Bound states of a waveguide link with two leads

· · · · · ← A · ·
· · · · · · B C ·
· D · E · F G H ·
I J K L M N · O P
Q · R · S · · · ↓
T · U · · · · · ·
V · · · · · · · ·

The lettered columns are 3, 2, 3, 2, 3, 3, 3, 2 and 3 wide, and the rows, from the top, 2, 2, 2, 3, 2, 2 and 3 high. Each arrow continues its row or column to infinity. With hard walls, bound the eigenvalues λₙ of −∇² below the continuum.

Bounds are rounded outwards (lower ones down, upper ones up). Gaps and binding energies come from the printed numbers.

The leads are 2 and 3 wide, so the continuum's edge is π²/9 = 1.096623. Cutting off the leads and separating these pieces, with Neumann conditions on all sides that aren't entirely wall, can only lower any level that lies below the edge:

piece | size | hard on | levels/π²
ABG | 3×6 | bottom, top | 0 + (1/6)² = 1/36; too high: 0 + (1/3)² = 1/9
CH | 2×4 | right, top | (1/4)² + (1/8)² = 5/64; too high: (1/4)² + (3/8)² = 13/64
D, E | 2×2 | left, right, top | too high: (1/2)² + (1/4)² = 5/16
FN, MS | 3×5 | bottom, top | 0 + (1/5)² = 1/25; too high: (1/3)² + (1/5)² = 34/225
IJKL | 10×3 | left | (1/20)² + 0 = 1/400; (3/20)² + 0 = 9/400; (1/4)² + 0 = 1/16; too high: (1/20)² + (1/3)² = 409/3600
OP | 5×3 | left, right | (1/5)² + 0 = 1/25; too high: (1/5)² + (1/3)² = 34/225
QTV | 3×7 | left, right, bottom | too high: (1/3)² + (1/14)² = 205/1764
RU | 3×4 | left, right, bottom | too high: (1/3)² + (1/8)² = 73/576

With eight values below 1/9, at most eight levels lie there. Hard walls around BCGH (5×4, with 41/400) prove at least one.

Cut each lead off. A hard wall at the cut raises the levels. A Robin wall with the coefficient κ = √(t − ε), where t is that lead's threshold, can only lower any level that lies below the energy ε. With ε at the edge, finite elements (Lehmann–Goerisch from below, Ritz from above) bracket the count:

lead kept, in widths | Robin levels ≥ | hard levels ≤ | count | time
0 | 0.8015, 0.8183, 0.8924, 0.9347, 1.037, 1.205 | 0.8019, 0.8289, 0.8928, 1.039, 1.206 | 4 to 5 | 1.1 s
1/2 | 0.8016, 0.8207, 0.8925, 1.007, 1.037, 1.205 | 0.8018, 0.8216, 0.8927, 1.039, 1.136 | 4 to 5 | 1.0 s
3/2 | 0.8016, 0.8208, 0.8925, 1.033, 1.038, 1.205 | 0.8018, 0.8210, 0.8927, 1.039, 1.057, 1.206 | 5 | 1.0 s

Putting ε at each level gives the lower bounds below, and trial tails that decay at the rate κ give the upper ones. Binding is the edge minus the upper bound.

n | widest lead's κ | lower | upper | binding/edge | gap/binding
1 | 0.5429 | 0.801680 | 0.801705 | 26.9% | 0.0085%
2 | 0.525 | 0.820906 | 0.820926 | 25.1% | 0.0073%
3 | 0.4516 | 0.892574 | 0.892618 | 18.6% | 0.022%
4 | 0.242 | 1.03797 | 1.03801 | 5.34% | 0.068%
5 | 0.2324 | 1.04253 | 1.04257 | 4.93% | 0.074%

So exactly five levels lie below the edge. The maps give the trial probabilities in percent (uncertified), with the sign of ψ, or ± where both signs matter.

n = 1, with under 1% in the leads:
 ·  ·  ·  ·  ·  · <1  ·  ·
 ·  ·  ·  ·  ·  ·  1 <1  ·
 · <1  ·  1  ·  1  1 <1  ·
 3  8 33 16 22  5  · <1 <1
<1  ·  6  ·  3  ·  ·  ·  ·
<1  · <1  ·  ·  ·  ·  ·  ·
<1  ·  ·  ·  ·  ·  ·  ·  ·

n = 2, with under 1% in the leads:
  ·   ·   ·   ·   ·   ·  +5   ·   ·
  ·   ·   ·   ·   ·   · +41 +11   ·
  ·  <1   ·  <1   ·  +1 +26 +11   ·
 <1  −1  −2  −1  <1  <1   ·  +1  <1
 <1   ·  <1   ·  <1   ·   ·   ·   ·
 <1   ·  <1   ·   ·   ·   ·   ·   ·
 <1   ·   ·   ·   ·   ·   ·   ·   ·

n = 3, with under 1% in the leads:
  ·   ·   ·   ·   ·   ·  <1   ·   ·
  ·   ·   ·   ·   ·   ·  <1  <1   ·
  ·  <1   ·  <1   ·  +2  <1  <1   ·
 −8 −12 −16  +2 +34 +16   ·  <1  <1
 −2   ·  −4   ·  +4   ·   ·   ·   ·
 <1   ·  <1   ·   ·   ·   ·   ·   ·
 <1   ·   ·   ·   ·   ·   ·   ·   ·

n = 4, with 1% in the leads:
  ·   ·   ·   ·   ·   ·  <1   ·   ·
  ·   ·   ·   ·   ·   ·  <1  <1   ·
  ·  <1   ·  <1   ·  +1  <1  <1   ·
+36 +10 −11  −5  +3  +5   ·  <1  −1
+16   ·  −4   ·  <1   ·   ·   ·   ·
 +5   ·  −1   ·   ·   ·   ·   ·   ·
 +1   ·   ·   ·   ·   ·   ·   ·   ·

n = 5, with 39% in the leads:
  ·   ·   ·   ·   ·   ·  <1   ·   ·
  ·   ·   ·   ·   ·   ·  −1  <1   ·
  ·  <1   ·  <1   ·  <1  <1  <1   ·
 +1  <1  <1  <1  <1  <1   · +11 +48
 <1   ·  <1   ·  <1   ·   ·   ·   ·
 <1   ·  <1   ·   ·   ·   ·   ·   ·
 <1   ·   ·   ·   ·   ·   ·   ·   ·